Boundary terms in a cluster bound for the Hubbard model with exchange on the tetrahelix at n = 1

Spin-½ electrons move on an infinite one-dimensional lattice. The bonds are of three types:
  α (first neighbours): j–(j+1), with t = 1, J = 2
  β (second neighbours): j–(j+2), with t = 1, J = 2
  γ (third neighbours): j–(j+3), with t = 0.25, J = 0.12
Each site has six bonds.

  H = Σ_bonds [−t T_ij + J S_i·S_j] + Σ_sites U d_i,

with T_ij = Σ_σ (c†_iσ c_jσ + h.c.), n_i = n_i↑ + n_i↓, d_i = n_i↑ n_i↓ and S_i the spin at i. Here U = 10. There is n = 1 electron per site, and e is the ground-state energy per site.

Take 4 consecutive sites, numbered 1 to 4. Which equalities between the means of equivalent operators raise its lower bound on e most, starting from equal weights?

Bounds are rounded outwards (lower ones down, upper ones up). Gaps and percentages come from the printed numbers.

Averaging a ground state over the lattice's symmetries keeps its energy and gives equivalent terms equal means. So if a cluster operator h has the same total coefficient, for each type of term, as one cell of H − μ Σ n_i, then e − μ = ⟨h⟩, which is at least the lowest level λ of h over all sectors of particle number and Sᶻ. Each bound has its own best μ, and a cluster's means refer to a mixture of the lowest states of h with the right density. The cluster has the bonds α 12 23 34, β 13 24, γ 14. Equal weights give
  h = −(1/3)(T_12 + T_23 + T_34) − 0.5(T_13 + T_24) − 0.25 T_14 + 2.5(d_1 + d_2 + d_3 + d_4) + (2/3)(S_1·S_2 + S_2·S_3 + S_3·S_4) + (S_1·S_3 + S_2·S_4) + 0.12 S_1·S_4 − μ[0.25(n_1 + n_2 + n_3 + n_4)],
and e ≥ −2.1807 at μ ≈ 5.00. The largest sector has 36 states. Some of the means that should agree are (uncertified)
  T_12 0.224, T_23 0.056;
  S_1·S_2 −0.161, S_2·S_3 0.122.

Upper bounds come from trial states. Uncorrelated sites, filled at random so as to minimize just the on-site terms, have energy 0. A Hartree–Fock state in a quadrupled cell (local spins up to 0.48, hardly any net spin) gives e ≤ −0.7791. Matrix-product states of bond dimension 16, 40 and 100 give e ≤ −1.2351, −1.2562 and −1.2576. A gap is the distance from a lower bound to −1.2576, relative to the energy 1.2576 gained over the uncorrelated sites.

If operators F and G are equivalent in the lattice, a multiple of F − G may be added to h, and the best one forces ⟨F⟩ = ⟨G⟩. Below, operators are averaged over the permutations generated by (1 4)(2 3). We write X_ij = Σ_σ (c†_iσ c_jσ + h.c.) n_i,−σ, Y_ij = Σ_σ (c†_iσ c_jσ + h.c.)(n_i,−σ − n_j,−σ)² and S_ij = ½ c†_i σ c_j + h.c. (σ being the Pauli matrices). For the five types of operator whose means disagree most, among simple ones on up to three orbitals, imposing just the most violated relation gives
  n_1 S_2·S_3 − n_2 S_3·S_4, with mean 0.284: e ≥ −2.1370;
  S_2·S_3 − S_1·S_2, with mean 0.283: e ≥ −2.1372;
  n_2 T_34 − n_1 T_23, with mean 0.194: e ≥ −2.1674;
  Y_12 − Y_23, with mean 0.175: e ≥ −2.1628;
  T_12 − T_23, with mean 0.168: e ≥ −2.1658.
Each step below makes such trials and keeps the best, reoptimizing all coefficients.
step | F | G | ⟨F⟩, ⟨G⟩ before | both after | lower bound | its rise as a share of the starting gap
1 | n_1 S_2·S_3 | n_2 S_3·S_4 | 0.122, −0.162 | −0.003 | −2.1370 | 4.7%
2 | S_1·S_23 | S_2·S_34 | 0.026, 0.014 | 0.026 | −2.1366 | 0.04%
3 | X_12 | X_21 | 0.094, 0.090 | 0.091 | −2.1363 | 0.03%
4 | X_24 | X_13 | 0.489, 0.486 | 0.488 | −2.1363 | 0%

Steps 1, 2, 3 and 4 bring in operators that h did not contain. Rounded to three decimals, the final certificate, at μ = 5, adds to h
  0.286(n_1 S_2·S_3 − n_2 S_3·S_4) + 0.188(S_1·S_23 − S_2·S_34) + 0.117(X_12 − X_21) + 0.003(X_24 − X_13).
With 0, 1, 2, … electrons the lowest levels are about 0.00, −2.38, −4.88, −5.85, −7.136, −5.63, −4.16, −1.79, 0.00. The proved minimum gives e ≥ −7.1363 + 5 = −2.1363.

Optimizing the weights of H's terms imposes 4 relations and gives −2.1367. Whole families, with P_ij = c†_i↑ c†_i↓ c_j↓ c_j↑ + h.c. and R_kij = c†_k↑ c†_k↓ (c_i↓ c_j↑ + c_j↓ c_i↑) + h.c., add to that:
family | more relations | lower bound | share of that gap closed
+ the families on up to two orbitals together | 10 | −2.1363 | 0.05%
+ the families on up to three orbitals together | 16 | −2.1363 | 0.05%
The families X_ij, Y_ij, n_i d_j, S_k·S_ij, n_k S_i·S_j, d_k S_i·S_j, P_ij, n_k T_ij, d_k T_ij, R_kij, d_i d_j and n_i n_j, with 16 relations in all, gain next to nothing alone and have no row. The last row took <0.1 s from a warm start, and the four chosen relations reach 100% of its gain over their starting point.

The gap 0.8787 of the best bound splits among the terms of H by the difference of their uncertified means:
term | coefficient per site | mean in the bound | in the best trial state | part of the gap
d_i | 10 | 0.0381 | 0.0209 | −0.172
T_ij on α bonds | −1 | 0.1158 | 0.2081 | −0.092
S_i·S_j on α bonds | 2 | −0.0032 | −0.1193 | −0.232
T_ij on β bonds | −1 | 0.9928 | 0.3480 | 0.645
S_i·S_j on β bonds | 2 | −0.6865 | −0.3393 | 0.694
T_ij on γ bonds | −0.25 | 0.1159 | 0.0121 | 0.026
S_i·S_j on γ bonds | 0.12 | −0.0032 | 0.0820 | 0.010

Result: −2.1363 ≤ e ≤ −1.2576, a gap of 70%. The lower bound comes from step 4, as worked above. The best mean-field energy found, −0.7791, is too high by 0.4785 to 1.3572.